One- and two-photon Jaynes–Cummings model with a Stark term and a Kerr term: bounds on ⟨a†²a²⟩

A doublet (σz = ±1, σ₊ = σ₋† = |↑⟩⟨↓|) couples to an untruncated oscillator a. In units of a's quantum,
H = a†a + 0.5σz − 0.5σz a†a + 0.5a†²a² + 0.25(a²σ₊ + a†²σ₋) + (aσ₊ + a†σ₋).
Enclose ⟨a†²a²⟩ in the lowest of the states that H connects to |1,↓⟩ (one quantum).

Bounds are rounded outwards (lower ones down, upper ones up), and pivots are rounded down. Widths come from the printed numbers.

a²σ₊ annihilates |1,↓⟩, and aσ₊ and a†²σ₋ alternately generate |1,↓⟩, |0,↑⟩, |2,↓⟩, |1,↑⟩, |3,↓⟩, …. In this chain d(n) = ⟨n|H|n⟩ and β(n) = ⟨n−1|H|n⟩², counting sites from 0.
|j+1,↓⟩: d(2j) = (j+1) − 0.5 + 0.5(j+1) + 0.5j(j+1) = 0.5j² + 2j + 1, β(2j) = 0.0625j(j+1).
|j,↑⟩: d(2j+1) = j + 0.5 − 0.5j + 0.5j(j−1) = 0.5j² + 0.5, β(2j+1) = j+1.
Thus d = 1, 0.5, 3.5, 1, 7, 2.5, 11.5, 5, … and β = 0, 1, 0.125, 2, 0.375, 3, 0.75, 4, ….

The lowest state is a trial state for H + εa†²a², whose lowest level therefore obeys E(ε) ≤ E(0) + ε⟨a†²a²⟩. So E(0) is needed from above, and E(±ε) from below. The state ψ = (38, −50, 8, −9, 1, −1) has Σψ² = 4091 and Σdψ² = 1444 + 1250 + 224 + 81 + 7 + 2.5 = 3008.5, and the links subtract 2(1900√1 + 400√0.125 + 72√2 + 9√0.375 + 1√3) ≥ 4300.97, so ⟨H⟩ ≤ (3008.5 − 4300.97)/4091 ≤ −0.3159. Its own value of a†²a², (128 + 6 + 2)/4091 ≈ 0.0332, is no bound.

For ε = 0.05, d(2j) = 0.55j² + 2.05j + 1 and d(2j+1) = 0.55j² − 0.05j + 0.5. For any weight q > 0, a link can lower the energy by at most qψ(n)² + (β/q)ψ(n−1)², by a completed square. So H ≥ diag R, with R(n) = d(n) − q(n) − β(n+1)/q(n+1) and q(0) = 0. The weights q(2j) = 0.5(j+1) and q(2j+1) = 0.5(j+1) give, for n ≥ 1,
R(2j) = 0.55j² + 2.05j + 1 − 0.5(j+1) − 2 = 0.55j² + 1.55j − 1.5,
R(2j+1) = 0.55j² − 0.05j + 0.5 − 0.5(j+1) − 0.125(j+1) = 0.55j² − 0.675j − 0.125.
Beyond site 5, R(n) ≥ R(7) = 2.8 ≥ x = −0.3147, so there the pivots of H − x, eliminated inwards by p(n) = d(n) − x − β(n+1)/p(n+1), are at least q(n). From q(6) = 2, rounding down:
p(5): 2.9147 − 0.75/2 → 2.5397
p(4): 7.6147 − 3/2.5397 → 6.4334
p(3): 1.3147 − 0.375/6.4334 → 1.2564
p(2): 3.9147 − 2/1.2564 → 2.3228
p(1): 0.8147 − 0.125/2.3228 → 0.7608
p(0): 1.3147 − 1/0.7608 → 0.0002
All are positive, so E(0.05) ≥ −0.3147.

For ε = −0.05, d(2j) = 0.45j² + 1.95j + 1 and d(2j+1) = 0.45j² + 0.05j + 0.5. The same q gives R(2j) = 0.45j² + 1.45j − 1.5 and R(2j+1) = 0.45j² − 0.575j − 0.125. Beyond site 5, R(n) ≥ R(7) = 2.2 ≥ x = −0.3179, and from q(6) = 2:
p(5): 2.7179 − 0.75/2 → 2.3429
p(4): 7.0179 − 3/2.3429 → 5.7374
p(3): 1.3179 − 0.375/5.7374 → 1.2525
p(2): 3.7179 − 2/1.2525 → 2.121
p(1): 0.8179 − 0.125/2.121 → 0.7589
p(0): 1.3179 − 1/0.7589 → 0.0002
So E(−0.05) ≥ −0.3179.

Hence ⟨a†²a²⟩ ≥ (−0.3147 + 0.3159)/0.05 = 0.024 and ⟨a†²a²⟩ ≤ (−0.3159 + 0.3179)/0.05 = 0.04. With more digits in the energies, and ⟨a†²a²⟩ ≈ 0.0322 as the scale:
last site kept | ε | lower | upper | width/⟨a†²a²⟩
2 | ±0.1 | −0.19 | 0.28 | 15
2 | ±0.01 | −2.21 | 2.31 | 140
2 | ±0.001 | −22.6 | 22.7 | 1407
5 | ±0.1 | 0.0292 | 0.0361 | 0.21
5 | ±0.01 | 0.0288 | 0.0359 | 0.22
5 | ±0.001 | 0.000 | 0.065 | 2.0
8 | ±0.1 | 0.0294 | 0.0356 | 0.19
8 | ±0.01 | 0.03192 | 0.03253 | 0.019
8 | ±0.001 | 0.032190 | 0.032252 | 0.0019

The curvature −E″(0) ≈ 0.060 adds about 0.060|ε| to the width at small ε, while errors in the energies are divided by |ε|. From the row with last site 8 and ε = ±0.001, 0.032190 ≤ ⟨a†²a²⟩ ≤ 0.032252.